Searching for the best lower bound from a fixed number of operators: the π and unpaired electrons of Si₄⁻ as a flat three-armed star with edges of 2.05 Å

Si₄⁻, as a flat three-armed star (centre last) with edges of 2.05 Å. It lies in the xz plane. We keep 3 electrons in 5 delocalized ROHF/6-31G orbitals of the doublet, named by their main parts, and freeze the other 54. Filled in the mean field: 1 = πy(Si2–Si4–Si3). Half filled: 2 = p(Si2) + p(Si3). Empty: 3 = πy*(Si2–Si4) − πy*(Si3–Si4), 4 = πy*(Si2–Si4) + πy*(Si3–Si4) − py(Si1), 5 = πy*(Si2–Si4) + πy*(Si3–Si4) + py(Si1).

Let a_p and b_p remove an up and a down electron from orbital p, and E_pq = a_p†a_q + b_p†b_q. Then H = Σ h_pq E_pq + ½ Σ (pq|rs) (E_pq E_rs − δ_qr E_ps) is defined by these rounded integrals, with h_pq = h_qp and (pq|rs) = (qp|rs) = (rs|pq). Any others are set to zero. That can drop small repulsion integrals, apart from their mean field, which we add to h. With that and the rounding, this H is only a model of the active space. Energies are in millihartree.
h11 = −642, h22 = −478, h33 = −447, h44 = −391, h55 = −321, h14 = −13, h15 = 59, h45 = −32
(11|11) = 278, (11|22) = 206, (11|33) = 218, (11|44) = 212, (11|55) = 253, (22|22) = 227, (22|33) = 220, (22|44) = 181, (22|55) = 203, (33|33) = 261, (33|44) = 180, (33|55) = 216, (44|44) = 260, (44|55) = 223, (55|55) = 249
(12|12) = 4, (13|13) = 38, (14|14) = 32, (15|15) = 44, (23|23) = 9, (24|24) = 5, (25|25) = 4, (34|34) = 41, (35|35) = 48, (45|45) = 55
(11|14) = −2, (11|15) = −52, (11|45) = 7, (22|14) = 16, (22|15) = −6, (22|45) = 23, (33|14) = 35, (33|15) = 2, (33|45) = 46, (44|14) = −35, (44|45) = −46, (55|14) = −6, (55|15) = −34
(12|24) = 2, (12|25) = 3, (13|34) = 38, (13|35) = 39, (14|15) = 4, (14|45) = 38, (15|45) = −3, (24|25) = 3, (34|35) = 44

E₀ is the lowest energy of this finite-basis H for 3 electrons with total spin 1/2. ⟨H⟩ is linear in the moments γ_pq = ⟨E_pq⟩ and Γ(pq|rs) = ⟨E_pq E_rs⟩ − δ_qr γ_ps, the spin-free one- and two-electron reduced density matrices (RDMs). As H is real, we can take the state to be real, with γ_pq = γ_qp and Γ(pq|rs) = Γ(rs|pq) = Γ(qp|sr). Minimizing ⟨H⟩ over all values of the moments that meet a chosen set of necessary conditions is a semidefinite program, and gives a lower bound (the variational 2-RDM method, or bootstrap).

Our operators are the excitations E_pq, the triplet excitations M_pq = √6 b_p†a_q, the singlet pairs S_pq = b_q a_p + b_p a_q, the triplet pairs T_pq = √6 a_q a_p, the hole pairs S† and T†, and c_p = √2 a_p and c†. The square roots only clear fractions. Averaging a state over all directions of its spin leaves γ and Γ unchanged, so we always do so, for trial states too. Then γ and Γ determine the averages of our operators' products, through ⟨a_p†a_q⟩ = γ_pq/2, ⟨a_p†b_r†b_s a_q⟩ = [2Γ(pq|rs) + Γ(ps|rq)]/6 and ⟨a_p†a_r†a_s a_q⟩ = [Γ(pq|rs) − Γ(ps|rq)]/6, and the same with a and b exchanged.

The N-representability conditions that we impose are:
- Sum rules, two for the number of electrons and one for the total spin: Σ γ_pp = 3, Σ_r Γ(pq|rr) = 2γ_pq and Σ Γ(pq|qp) = 0.
- The square O†O has ⟨O†O⟩ ≥ 0 for every real combination O of the operators in a chosen basis, so that their moment matrix ⟨A†B⟩ is positive semidefinite. It has a block for each type of operator, and the constant 1 counts as type E. Complete blocks give the P (S, T), Q (S†, T†) and G (E, M) conditions.

For a cubic operator O, the three-body terms cancel in the anticommutator {O†, O} = O†O + OO†, which we take as its square. So ⟨{O†, O}⟩ ≥ 0 is one more condition on the same moments (Erdahl). Cubic operators in the basis get blocks of their own, with entries ⟨{A†, B}⟩. The blocks Ec and Ma hold the products E_pq c_r (spin 1/2) and M_pq a_r (spin 3/2), and if complete they give the T2 condition. Sc and Ta hold S_pq c_r (spin 1/2) and T_pq a_r (spin 3/2), and give T1. Not all are independent, as S_pq c_r + S_qr c_p + S_rp c_q = 0.

This H is small enough to diagonalize, so we do that first. To make a trial state, we take the main kets of the exact lowest state, and optimize and round their amplitudes. This trial state, which we don't normalize, gives an upper bound. In its kets, pq creates the singlet pair a_p†b_q† + a_q†b_p†, pp creates a_p†b_p†, and a lone p creates a_p†.
ψ = 200|11 2⟩ − 17|33 2⟩ − 12|44 2⟩ − 12|55 2⟩ − 3|12 4⟩ + 3|15 2⟩ − 2|12 5⟩ − 2|45 2⟩
Its energy is U ≈ −1084.052, and its correlation energy, counted from its first ket, is 8.1. The orbitals hold 1.97, 1.00, 0.01, 0.01 and 0.01 electrons. By the gap we mean U minus the lower bound, and by a gain or loss a rise or fall of the lower bound. We also use E₀ to judge our progress and decide when to stop.

We start with every linear and quadratic operator in the basis. The bound is then −1086.399.

We may add 7 operators, and want the smallest gap. We first choose them greedily. At each step we look for single operators or small groups that would rule out the current minimizer, and shortlist them, mainly by cheap estimates that use ψ. We try each candidate by solving again, and keep the one that raises the bound most per operator. Those that we show or work through are picked afterwards: the winner, and a sample that favours large gains and violations. Choices are made before rounding, and ties or very near ties are broken arbitrarily. Gains, losses and computed bounds follow from the rounded gaps, so a very small gain or loss shows as zero. Moments, matrix entries, weights and other diagnostics are each rounded from unrounded values, so they can disagree in the last digits, or show as zero when small. Numbers are computed in floating point unless they are called proved. Proved bounds are rounded outwards, and the windows between them come from the printed numbers, as do percentages. By the minimizer we mean the optimal moments, taken near their analytic centre if they aren't unique.

The dual solution is a certificate: it writes ⟨H⟩ as the bound plus nonnegative terms, such as weighted squares. A term's slack is its value in ψ, so the slacks add up to the gap and show where the bound, or ψ, falls short. In a tight certificate, an operator's square can therefore have a large weight only if the operator nearly annihilates ψ. A certificate's split into squares isn't unique, so squares that we quote in different places can come from different splits. If a square averages to −v at the minimizer, forcing it up to zero should raise the bound by about kv²/2, where k is its stiffness. A new operator often gains more than that, since it allows other squares too. One extra solve gives the stiffness of every square: 1/k = gᵀ(∇²Φ)⁻¹g, where g is the gradient of that average with respect to the independent moments, and Φ = −μ Σ log det is the interior-point solver's barrier, summed over the blocks and scalar inequalities, at the central path's point with μ = gap/200.

Step 1. The gap is 2.347. We try 22 candidates, and show 9.
Terms with most slack, taking at most one from each block: the square of E12 + 0.05 E52 + … with weight 28 has 0.42; the square of S44 + 0.7 S55 − 0.49 S14 + 0.39 S33 + … with weight 30 has 0.33.
(a) The minimizer has γ33 = 0.19 (0.01 in ψ). For A = S33c1 and B = S44c1,
⟨{A†, A}⟩ = 8 − 4γ11 − 8γ33 + 4Γ(11|33) + 4Γ(33|33) = 0.001
⟨{A†, B}⟩ = 4Γ(34|34) = 0.068, ⟨{B†, B}⟩ = 8 − 4γ11 − 8γ44 + 4Γ(11|44) + 4Γ(44|44) = 0.10
So O = A − 0.5B has ⟨{O†, O}⟩ = −0.042, against 0.046 in ψ.
Adding S33c1 and S44c1 would give the enlarged matrix the lowest eigenvalue −0.035, whose eigenvector's square has stiffness 270, which suggests a gain of 0.17. They gain 0.110, though neither helps alone.
(b) The minimizer has Γ(11|33) = 0.31 (0.00 in ψ). For A = M11a3,
⟨{A†, A}⟩ = 3γ11 − 3Γ(11|11) − Γ(11|33) − 2Γ(13|31) = −0.033
So O = A has ⟨{O†, O}⟩ = −0.033, against 0.0041 in ψ.
Adding M11a3 would give eigenvalue −0.033 and stiffness 460, so we expect 0.25. It gains 0.127.
(c) The minimizer has γ33 = 0.19 (0.01 in ψ). For A = S34c1 and B = S13c4,
⟨{A†, A}⟩ = 4 − 2γ11 − 2γ33 − 2γ44 + Γ(11|33) + Γ(11|44) + 2Γ(33|44) + 2Γ(34|43) = 0.0051
⟨{A†, B}⟩ = −2 + γ11 + γ33 + γ44 − Γ(11|33) − Γ(13|31) + Γ(14|41) − Γ(33|44) − Γ(34|43) = −0.027, ⟨{B†, B}⟩ = 4 − 2γ11 − 2γ33 − 2γ44 + 2Γ(11|33) + Γ(11|44) + 2Γ(13|31) + Γ(33|44) = 0.067
So O = A + 0.4B has ⟨{O†, O}⟩ = −0.0058, against 0.013 in ψ.
Adding S13c4 and S34c1 would give eigenvalue −0.0049 and stiffness 1500, so we expect 0.018. They gain 0.026, though neither helps alone.
Gains from other candidates: E33c4, E41c1 and E43c3 → 0.036; M11a4 and M31a3 → 0.013; M11a5 and M31a3 → 0.031; S33c1, S44c1 and S45c1 → 0.151; S33c1, S44c1 and S55c1 → 0.128; S33c1 and S55c1 → 0.038.
We keep M11a3.

Step 2. The gap is 2.220. We try 22 candidates, and show 8.
Slack in each block or other part of the certificate, leaving out any that rounds to zero: E 0.71, M 0.20, S 0.68, S† 0.27, T 0.32, Ma 0.04.
The minimizer has Γ(11|33) = 0.18 (0.00 in ψ) and γ11 = 1.947 (1.970 in ψ). For A = M11a3 and B = M53a5,
⟨{A†, A}⟩ = 3γ11 − 3Γ(11|11) − Γ(11|33) − 2Γ(13|31) = 0
⟨{A†, B}⟩ = Γ(11|55) + 2Γ(15|51) = 0.0072, ⟨{B†, B}⟩ = 3γ55 − Γ(33|55) − 2Γ(35|53) − 3Γ(55|55) = 0.028
So O = A − 0.2B has ⟨{O†, O}⟩ = −0.0018, against 0.0034 in ψ.
Adding M53a5 would give eigenvalue −0.0018 and stiffness 7300, so we expect 0.012. It gains 0.016.
Other candidates:
add | lowest eigenvector of the enlarged matrix | eigenvalue −v | eigenvector's square in ψ | k | kv²/2 | gain
M11a4, M11a5, M31a3 | 0.7 M11a4 + 0.7 M11a5 − 0.2 M31a3 | −0.014 | 0.0023 | 1700 | 0.17 | 0.214
M13a4, M31a4, M31a5 | 0.8 M11a3 − 0.6 M31a4 − 0.3 M31a5 + 0.05 M13a4 | −0.017 | 0.0020 | 1100 | 0.16 | 0.177
M13a5 | M11a3 − 0.03 M13a5 | −0.0038 | 0.0020 | 5400 | 0.039 | 0.034
M13a5, M31a4 | M11a3 − 0.2 M31a4 − 0.03 M13a5 | −0.0075 | 0.0024 | 3000 | 0.084 | 0.074
M21a5 | M21a5 | −0.0018 | 0.032 | 1200 | 0.002 | 0.008
M31a5 | M11a3 − 0.3 M31a5 | −0.0061 | 0.0017 | 4600 | 0.086 | 0.058
S11c4, S33c4, S55c4 | S11c4 + 0.1 S33c4 + 0.07 S55c4 | −0.025 | 0.0074 | 150 | 0.047 | 0.061
We keep M11a4, M11a5 and M31a3. The new certificate has M11a4 in the square of M11a5 + 0.84 M11a4 − 0.36 M31a3, with weight 13, and its cross terms with M11a4 supply 15 of the coefficient 76 of Γ(13|34) in ⟨H⟩.

Step 3. The gap is 2.006. We try 31 candidates, and show 12.
(a) The minimizer has γ33 = 0.13 (0.01 in ψ). For A = S34c1, B = S14c3 and C = S35c1,
⟨{A†, A}⟩ = 4 − 2γ11 − 2γ33 − 2γ44 + Γ(11|33) + Γ(11|44) + 2Γ(33|44) + 2Γ(34|43) = 0.003
⟨{A†, B}⟩ = −2 + γ11 + γ33 + γ44 − Γ(11|44) + Γ(13|31) − Γ(14|41) − Γ(33|44) − Γ(34|43) = 0.014, ⟨{B†, B}⟩ = 4 − 2γ11 − 2γ33 − 2γ44 + Γ(11|33) + 2Γ(11|44) + 2Γ(14|41) + Γ(33|44) = 0.008
⟨{A†, C}⟩ = −2γ45 + Γ(11|45) + 2Γ(33|45) + 2Γ(34|53) = −0.014, ⟨{B†, C}⟩ = γ45 − Γ(11|45) − Γ(14|51) − Γ(33|45) − Γ(34|53) = 0.007, ⟨{C†, C}⟩ = 4 − 2γ11 − 2γ33 − 2γ55 + Γ(11|33) + Γ(11|55) + 2Γ(33|55) + 2Γ(35|53) = 0.010
So O = A − 0.7B + 0.7C has ⟨{O†, O}⟩ = −0.034, against 0.035 in ψ.
Adding S14c3, S34c1 and S35c1 would give eigenvalue −0.017 and stiffness 280, so we expect 0.040. They gain 0.047, though none of them helps alone.
(b) The minimizer has Γ(11|33) = 0.19 (0.00 in ψ) and γ11 = 1.948 (1.970 in ψ). For A = M11a3 and B = M31a5,
⟨{A†, A}⟩ = 3γ11 − 3Γ(11|11) − Γ(11|33) − 2Γ(13|31) = 0
⟨{A†, B}⟩ = −3Γ(13|53) = 0.022, ⟨{B†, B}⟩ = 3γ33 − 2Γ(11|33) + Γ(11|55) − Γ(13|31) − Γ(15|51) − 2Γ(33|55) − Γ(35|53) = 0.079
So O = A − 0.3B has ⟨{O†, O}⟩ = −0.0061, against 0.0020 in ψ.
Adding M31a5 would give eigenvalue −0.0058 and stiffness 1800, so we expect 0.030. It gains 0.007.
(c) The minimizer has Γ(11|33) = 0.19 (0.00 in ψ) and γ11 = 1.948 (1.970 in ψ). For A = M11a3 and B = M43a4,
⟨{A†, A}⟩ = 3γ11 − 3Γ(11|11) − Γ(11|33) − 2Γ(13|31) = 0
⟨{A†, B}⟩ = Γ(11|44) + 2Γ(14|41) = −0.0083, ⟨{B†, B}⟩ = 3γ44 − Γ(33|44) − 2Γ(34|43) − 3Γ(44|44) = 0.06
So O = A + 0.1B has ⟨{O†, O}⟩ = −0.0011, against 0.0042 in ψ.
Adding M43a4 would give eigenvalue −0.0012 and stiffness 1500, so we expect 0.001. It gains 0.001.
Gains from other candidates: M13a5 → 0.003; M14a5 → 0.013; M21a2 → 0.087; M21a2, M51a4 and M51a5 → 0.170; M41a4 → 0.039; M44a5 → 0.020; M51a4 → 0.048; M51a5 → 0.054; M54a5 → 0.017.
We keep M21a2, which takes two electrons from πy(Si2–Si4–Si3) and p(Si2) + p(Si3) and puts one into p(Si2) + p(Si3). The new certificate has M21a2 in the square of M11a5 + 0.83 M11a4 − 0.37 M31a3 − 0.04 M21a2, with weight 14, and its cross terms with M21a2 supply 2.2 of the coefficient 6 of Γ(12|25) in ⟨H⟩.

Step 4. The gap is 1.919. We try 29 candidates, and show 9.
The minimizer has Γ(11|33) = 0.22 (0.00 in ψ). For A = M11a3 and B = M31a5,
⟨{A†, A}⟩ = 3γ11 − 3Γ(11|11) − Γ(11|33) − 2Γ(13|31) = 0
⟨{A†, B}⟩ = −3Γ(13|53) = 0.022, ⟨{B†, B}⟩ = 3γ33 − 2Γ(11|33) + Γ(11|55) − Γ(13|31) − Γ(15|51) − 2Γ(33|55) − Γ(35|53) = 0.079
So O = A − 0.3B has ⟨{O†, O}⟩ = −0.0061, against 0.0020 in ψ.
Adding M31a5 would give eigenvalue −0.0057 and stiffness 1500, so we expect 0.024. It gains 0.007.
Other candidates:
add | eigenvector | −v | in ψ | k | kv²/2 | gain
M14a5 | 0.7 M11a4 + 0.7 M11a5 − 0.3 M31a3 − 0.015 M14a5 + … | −0.0010 | 0.0014 | 11000 | 0.006 | 0.015
M14a5, M51a5 | 0.6 M11a5 + 0.6 M11a4 + 0.5 M51a5 − 0.3 M31a3 + … | −0.0050 | 0.0015 | 3900 | 0.049 | 0.067
M31a4, M31a5 | 0.9 M11a3 − 0.3 M31a5 − 0.2 M31a4 | −0.0087 | 0.0018 | 1500 | 0.057 | 0.014
M41a4, M51a5 | 0.7 M11a5 + 0.5 M11a4 + 0.4 M51a5 − 0.3 M31a3 + … | −0.0051 | 0.0015 | 3300 | 0.043 | 0.067
M43a4 | M11a3 + 0.2 M43a4 | −0.0019 | 0.0041 | 1200 | 0.002 | 0.002
M51a4 | 0.7 M11a4 + 0.6 M11a5 − 0.3 M31a3 + 0.2 M51a4 + … | −0.0029 | 0.0012 | 6200 | 0.026 | 0.050
M54a5 | 0.7 M11a5 + 0.6 M11a4 − 0.3 M54a5 − 0.3 M31a3 + … | −0.0012 | 0.0011 | 14000 | 0.010 | 0.024
S14c3, S34c1 | 0.7 S14c3 − 0.7 S34c1 | −0.0086 | 0.025 | 230 | 0.009 | 0.009
We keep M51a4. Since M51a4 takes an electron from the nearly empty orbital 4, and its adjoint takes an electron from the nearly empty orbital 5, both nearly annihilate ψ, and its square averages to only 0.022 there. The new certificate has M51a4 in the square of M11a5 + 0.97 M11a4 − 0.41 M31a3 + 0.22 M51a4 + …, with weight 12.

Step 5. The gap is 1.869. We try 20 candidates, and show 8.
The minimizer has Γ(11|33) = 0.23 (0.00 in ψ). For A = M11a3 and B = M13a4,
⟨{A†, A}⟩ = 3γ11 − 3Γ(11|11) − Γ(11|33) − 2Γ(13|31) = 0
⟨{A†, B}⟩ = 3Γ(11|14) + Γ(13|34) − Γ(14|33) = 0.029, ⟨{B†, B}⟩ = 3γ11 − 2Γ(11|33) − 2Γ(11|44) − Γ(13|31) − Γ(14|41) + Γ(33|44) − Γ(34|43) = 5.50
So O = A − 0.005B has ⟨{O†, O}⟩ = −0.00015, against 0.0038 in ψ.
Adding M13a4 would give eigenvalue −0.00016 and stiffness 1800, so we expect less than 0.001. It gains 0.000.
Other candidates:
add | eigenvector | −v | in ψ | k | kv²/2 | gain
M13a5 | M11a3 − 0.023 M13a5 | −0.0030 | 0.0018 | 1700 | 0.008 | 0.004
M31a5 | M11a3 − 0.2 M31a5 | −0.0051 | 0.0017 | 1600 | 0.021 | 0.008
M33a4 | 0.7 M11a5 + 0.7 M11a4 − 0.3 M31a3 − 0.04 M33a4 + … | −0.00057 | 0.0013 | 24000 | 0.004 | 0.014
M43a4 | M11a3 + 0.2 M43a4 | −0.0028 | 0.0040 | 1300 | 0.005 | 0.004
M44a5 | 0.7 M11a5 + 0.6 M11a4 − 0.3 M31a3 − 0.2 M44a5 + … | −0.0013 | 0.0013 | 8300 | 0.007 | 0.026
M51a5 | 0.7 M11a5 + 0.5 M11a4 + 0.4 M51a5 − 0.3 M31a3 + … | −0.0026 | 0.0013 | 5200 | 0.018 | 0.033
M53a5 | M11a3 − 0.2 M53a5 | −0.0011 | 0.0033 | 1800 | 0.001 | 0.001
We keep M51a5.

With 7 operators added, the bound is −1085.888 and the gap is 1.836.

Later choices can make earlier ones redundant, so we next try swaps. We take out each of the added operators in turn, try up to 20 likely others in its place, and list the best of them. For up to seven rounds we make the best swap, unless it gains very little. After the first round, a table may show only the best swap and a random sample of the others.

Swap 1. The gap is 1.836.
take out | gap without it | put in | gap then
M11a3 | 1.847 | M44a5 | 1.817
M11a4 | 2.171 | M31a5 | 2.133
M11a5 | 2.138 | M31a5 | 2.080
M21a2 | 1.913 | M44a5 | 1.892
M31a3 | 2.215 | M31a5 | 2.159
M51a4 | 1.880 | M14a5 | 1.852
M51a5 | 1.869 | M44a5 | 1.843
We swap M11a3 for M44a5.

Swap 2. The gap is 1.817.
take out | gap without it | put in | gap then
M11a4 | 2.229 | M11a3 | 2.169
M11a5 | 2.270 | M11a3 | 2.138
M21a2 | 1.894 | M41a4 | 1.883
M31a3 | 2.347 | M11a3 | 2.215
M44a5 | 1.847 | M54a5 | 1.832
M51a4 | 1.867 | M14a5 | 1.837
M51a5 | 1.846 | M41a4 | 1.838
These swaps would gain very little, if anything, so we stop.

A greedy search favours the blocks that it has already opened. So for each block that lacks more than 5 operators at the start, we also try filling it first, and using the others only once it stops gaining. In both stages we undo any last steps that gain little per operator. These are the operators picked, with the gap after each:
Block Ec first: E11c1, E13c3, E22c1, E33c1 and E44c1 → 1.901; E55c1 → 1.788; E14c4 → 1.687.
Block Ma first: we end with the same operators as the greedy search.
Block Sc first: S33c1 and S44c1 → 2.237; S11c4, S33c4 and S55c4 → 1.932; S11c5 → 1.860; S45c1 → 1.819.
Block Ta first: we find no operator or small group in it that is worth adding.
We also try a beam search, with a tighter shortlist. It extends each basis by only its most promising candidates, and keeps the best four such bases of each size, counting those with equal gaps as one. It picks these, with the gap after each: E11c1, E13c3, E22c1 and E33c1 → 2.009; E14c4 → 1.857; E11c5 and E15c1 → 1.575.

We can also work downwards, by completing blocks and then repeatedly dropping the new operators that the certificate needs least, until few enough are left:
blocks completed | new operators | gap with them all | left after pruning | gap
Ec | 125 | 0.355 | E11c1, E11c4, E13c3, E14c1, E15c1, E22c1, E33c1 | 1.746
Ma | 50 | 1.614 | M11a3, M11a4, M11a5, M13a4, M31a3, M31a4, M31a5 | 1.978
Sc | 50 | 1.523 | S11c4, S11c5, S33c1, S33c4, S33c5, S44c1, S44c5 | 1.689
We also try completing block Ta, but even that doesn't beat the greedy choice, so we don't prune it.

The best choice that we kept is E11c1, E11c5, E13c3, E14c4, E15c1, E22c1 and E33c1, with a gap of 1.575 against the greedy 1.836. It has 0 operators in common with the greedy choice.

Completing every cubic block would leave a gap of 0.355.

The sum-of-squares certificate for the conditions that we chose, rounded to rational numbers and verified in exact arithmetic, proves E₀ ≥ −1085.628. These are some of its main squares:
weight | operator | slack
83 | E15 − 0.24 E14 − 0.19 E11 + 0.35 + … | 0.04
39 | M15 + 0.17 M55 − 0.14 M33 − 0.08 M51 + … | 0.07
37 | E13 + 0.36 E43 + 0.28 E53 + 0.27 E34 + … | 0.25
32 | S15 + 0.61 S33 + 0.5 S44 + 0.37 S14 + … | 0.0001
23 | S55 + 0.35 S33 + 0.34 S44 − 0.13 S14 + … | 0.04
14 | E11c1 − 0.96 E22c1 − 0.95 E15c1 − 0.8 E33c1 + … | 0.10
To see why M15 and M51 go together, note that M15|55 2⟩ = −M51|11 2⟩. These kets have amplitudes −12 and 200 in ψ, so they cancel in M15 − 0.06 M51. Its square averages to 0.00089 in ψ, against 0.022 for M15 alone.
Since S55 takes an electron from the nearly empty orbital 5, it nearly annihilates ψ, and its square averages to only 0.014 there.
Note that E11c1|11 2⟩ = E22c1|11 2⟩. So this ket of ψ is annihilated by E11c1 − E22c1. Its square averages to 0.030 in ψ, against 2.0 for E11c1 alone.

With the trial state, we have proved −1085.628 ≤ E₀ ≤ −1084.051, a window of 1.577, or 19% of ψ's correlation energy. Our earlier diagonalization gave E₀ ≈ −1084.060, so the lower bound is off by 1.568 and the upper by 0.009.